A spin-8 Bose gas with collision energies 0, 0, 4, 5, 6, 7, 7, 8, 8: bounds for all particle numbers

N bosons of spin f = 8 share one spatial mode, so each has 17 states. With n_F the number of pairs of total spin F = 0, 2, 4, 6, 8, 10, 12, 14, 16,
H = 4 n₄ + 5 n₆ + 6 n₈ + 7 n₁₀ + 7 n₁₂ + 8 n₁₄ + 8 n₁₆.
Bound the ground-state energy E_N for every N, and the energy per pair e = lim 2E_N/N².

Bounds are rounded outwards (lower ones down, upper ones up), and the certificate's constant and x_F terms down. Gaps and percentages come from the printed numbers, and pair fractions are rounded to sum to 1.

The energy per pair is linear in the fractions x_F of pairs with each F, and any condensate bounds it from above. In one Zeeman state the x_F are squared Clebsch–Gordan coefficients, and the energies are about 8 for |8⟩, 8 for |7⟩, 7.651 for |6⟩, 7.542 for |5⟩, 7.259 for |4⟩, 6.958 for |3⟩, 6.681 for |2⟩, 6.125 for |1⟩ and 6.006 for |0⟩. The lowest has x = (1/17, 24/323, 324/4199, 600/7429, 490/5681, 3528/37145, 23716/215441, 163592/1151495, 1840410/6678671). Among all superpositions of two Zeeman states, the following have the two lowest interior minima. The state √p |8⟩ + √(1 − p) |−8⟩ has at most 8 p² + 8 (1 − p)² + 4.109000 p(1 − p), which is at most 5.02725 at p = 1/2. The state √p |1⟩ + √(1 − p) |−1⟩ has at most 6.125330 p² + 6.125330 (1 − p)² + 10.335485 p(1 − p), which is at most 5.64654 at p = 1/2. A search over all 17 amplitudes finds nothing below the best of these, so e ≤ 5.02725, with x ≈ (0.0588, 0.2064, 0.1610, 0.0607, 0.0119, 0.0012, <10⁻⁴, <10⁻⁴, 0.5000).

For k = 1, …, 16, the rank-k multipole's square, N + 2 Σ R_k(F) n_F with the 6j symbol R_k(F) = 17{8 8 F; 8 8 k}, isn't negative. So G_k = Σ R_k(F) x_F ≥ −1/(N − 1), which tends to 0. Minimizing over the x_F under such conditions bounds e from below. Start from e ≥ 0 at x₀ = 1, and each time impose the violated one that gains most. Only the closest runners-up are named, and bounds come from the unrounded minima.
1. G₁ = (−72 x₀ − 69 x₂ − 62 x₄ − 51 x₆ − 36 x₈ − 17 x₁₀ + 6 x₁₂ + 33 x₁₄ + 64 x₁₆)/72 is −1 there. Imposing G₁ ≥ 0 gives e ≥ 4.15037, at x₂ = 64/133 and x₁₆ = 69/133. In its place, G₃ (which was −1.0) would give 3.77454, G₅ (which was −1.0) would give 2.43310 and G₁₅ (which was −1.0) would give 1.11111.
2. G₅ = (−65208 x₀ − 28457 x₂ + 18326 x₄ + 24409 x₆ − 8844 x₈ − 21593 x₁₀ + 14586 x₁₂ + 5577 x₁₄ + 10816 x₁₆)/65208 is −0.124 there. Imposing G₅ ≥ 0 gives e ≥ 4.79726, at x₂ ≈ 0.310, x₄ ≈ 0.181 and x₁₆ ≈ 0.509. In its place, G₃ (which was −0.11) would give 4.64453, G₁₅ (which was −0.084) would give 4.63586 and G₇ (which was −0.0090) would give 4.19476.
3. G₁₀ ≈ x₀ − 0.4232 x₂ + 0.212 x₄ − 0.0932 x₆ + 0.0551 x₈ − 0.1218 x₁₀ + 0.343 x₁₂ + 0.0667 x₁₄ + 0.0009 x₁₆ is −0.0924 there. Imposing G₁₀ ≥ 0 gives e ≥ 4.94374, at x₀ ≈ 0.0480, x₂ ≈ 0.2244, x₄ ≈ 0.2193 and x₁₆ ≈ 0.5083. In its place, G₁₂ (which was −0.090) would give 4.92510.
4. G₃ = (−1596 x₀ − 1211 x₂ − 469 x₄ + 301 x₆ + 714 x₈ + 505 x₁₀ − 231 x₁₂ − 735 x₁₄ + 784 x₁₆)/1596 is −0.0330 there. Imposing G₃ ≥ 0 gives e ≥ 5.00645, at x₀ ≈ 0.06535, x₂ ≈ 0.20606, x₄ ≈ 0.13957, x₆ ≈ 0.08801 and x₁₆ ≈ 0.50101. In its place, G₁₄ (which was −0.055) would give 4.99060.
5. G₇ = (−511290 x₀ − 27807 x₂ + 214705 x₄ − 106035 x₆ − 79875 x₈ + 162565 x₁₀ − 159159 x₁₂ + 200265 x₁₄ + 16900 x₁₆)/511290 is −0.0196 there. Imposing G₇ ≥ 0 gives e ≥ 5.02410, at x₀ ≈ 0.05821, x₂ ≈ 0.20763, x₄ ≈ 0.16068, x₆ ≈ 0.06003, x₈ ≈ 0.01320 and x₁₆ ≈ 0.50025. In its place, G₁₅ (which was −0.0082) would give 5.02281.
6. G₁₄ ≈ x₀ − 0.182 x₂ − 0.2851 x₄ + 0.3483 x₆ + 0.2886 x₈ + 0.0667 x₁₀ + 0.0055 x₁₂ + 0.0001 x₁₄ + 5×10⁻⁷ x₁₆ is −0.00067 there. Imposing G₁₄ ≥ 0 gives e ≥ 5.02637, at x₀ ≈ 0.05856, x₂ ≈ 0.20701, x₄ ≈ 0.16009, x₆ ≈ 0.06164, x₈ ≈ 0.01098, x₁₀ ≈ 0.00179 and x₁₆ ≈ 0.49993. In its place, G₁₂ (which was −0.0016) would give 5.02626.
7. G₁₂ ≈ x₀ − 0.49386 x₂ + 0.34649 x₄ − 0.21377 x₆ − 0.00801 x₈ + 0.34296 x₁₀ + 0.09612 x₁₂ + 0.00551 x₁₄ + 0.00004 x₁₆ is −0.00084 there. Imposing G₁₂ ≥ 0 gives e ≥ 5.02705, at x₀ ≈ 0.059, x₂ ≈ 0.206, x₄ ≈ 0.161, x₆ ≈ 0.061, x₈ ≈ 0.012, x₁₀ ≈ 0.001 and x₁₆ ≈ 0.500. In its place, G₉ (which was −0.00028) would give 5.02668.
All 16 now hold. As Σ x_F = 1,
4 x₄ + 5 x₆ + 6 x₈ + 7 x₁₀ + 7 x₁₂ + 8 x₁₄ + 8 x₁₆ ≥ 5.027057 + 1.28679 G₁ + 0.600549 G₅ + 3.31269 G₃ + 3.09187 G₇ + 2.44451 G₁₄ + 0.82033 G₁₂ + 3.080989 x₁₂ + 2.641484 x₁₄,
so for every N, 5.027057 N(N − 1) − 11.556739 N ≤ 2E_N ≤ 5.02725 N(N − 1). This certificate is rounded.

Unrounded, the best condensate has, for k ≤ 8, G₁ = 0, G₂ ≈ 0.70, G₃ = 0, G₄ ≈ 0.30, G₅ = 0, G₆ ≈ 0.079, G₇ = 0, G₈ ≈ 0.012. With its energy rounded up to 5.02725, the excess of 0.000193 over 5.027057 comes from the certificate's terms (multiplier times value in the unrounded state), led by 3.080989·5.16×10⁻⁵ for x₁₂ (82%) and 0.82033·3.51×10⁻⁵ for G₁₂ (15%).

Any q of the bosons have at least the q-particle ground energy, so that energy per pair also bounds e. It can be taken for the plain H, or after subtracting the best multiples of the G_k.
q | levels | e ≥, plain | e ≥, with G_k | gap | time
2 | 9 | 0.00000 | 5.02705 | 0.012% | 4 ms
3 | 41 | 3.18604 | 5.02705 | 0.012% | 0.4 s
4 | 177 | 3.18604 | 5.02710 | 0.0091% | 4 s
Gaps are shares of 1021/153 − 5.02725, the gain over the mean pair energy. So 5.02710 ≤ e ≤ 5.02725, with the lower bound from the row q = 4, whose own certificate isn't printed. With the energy capped at that upper bound, the linear program proves that the optimal condensate has 0.058 ≤ x₀ and a spin per boson, √(72 G₁), of at most 0.07.

At finite N, the bounds on E_N are:
N | ≥ (same certificate) | ≥ (linear program at this N) | ≤ (diagonalization) | ≤ (condensate)
4 | 7.0 | 16.3 | 19.2 | 30.2
5 | 21.3 | 32.2 | 39.6 | 50.3
6 | 40.7 | 53.1 | 59.4 | 75.5
8 | 94.5 | 110.3 | 119.7 | 140.8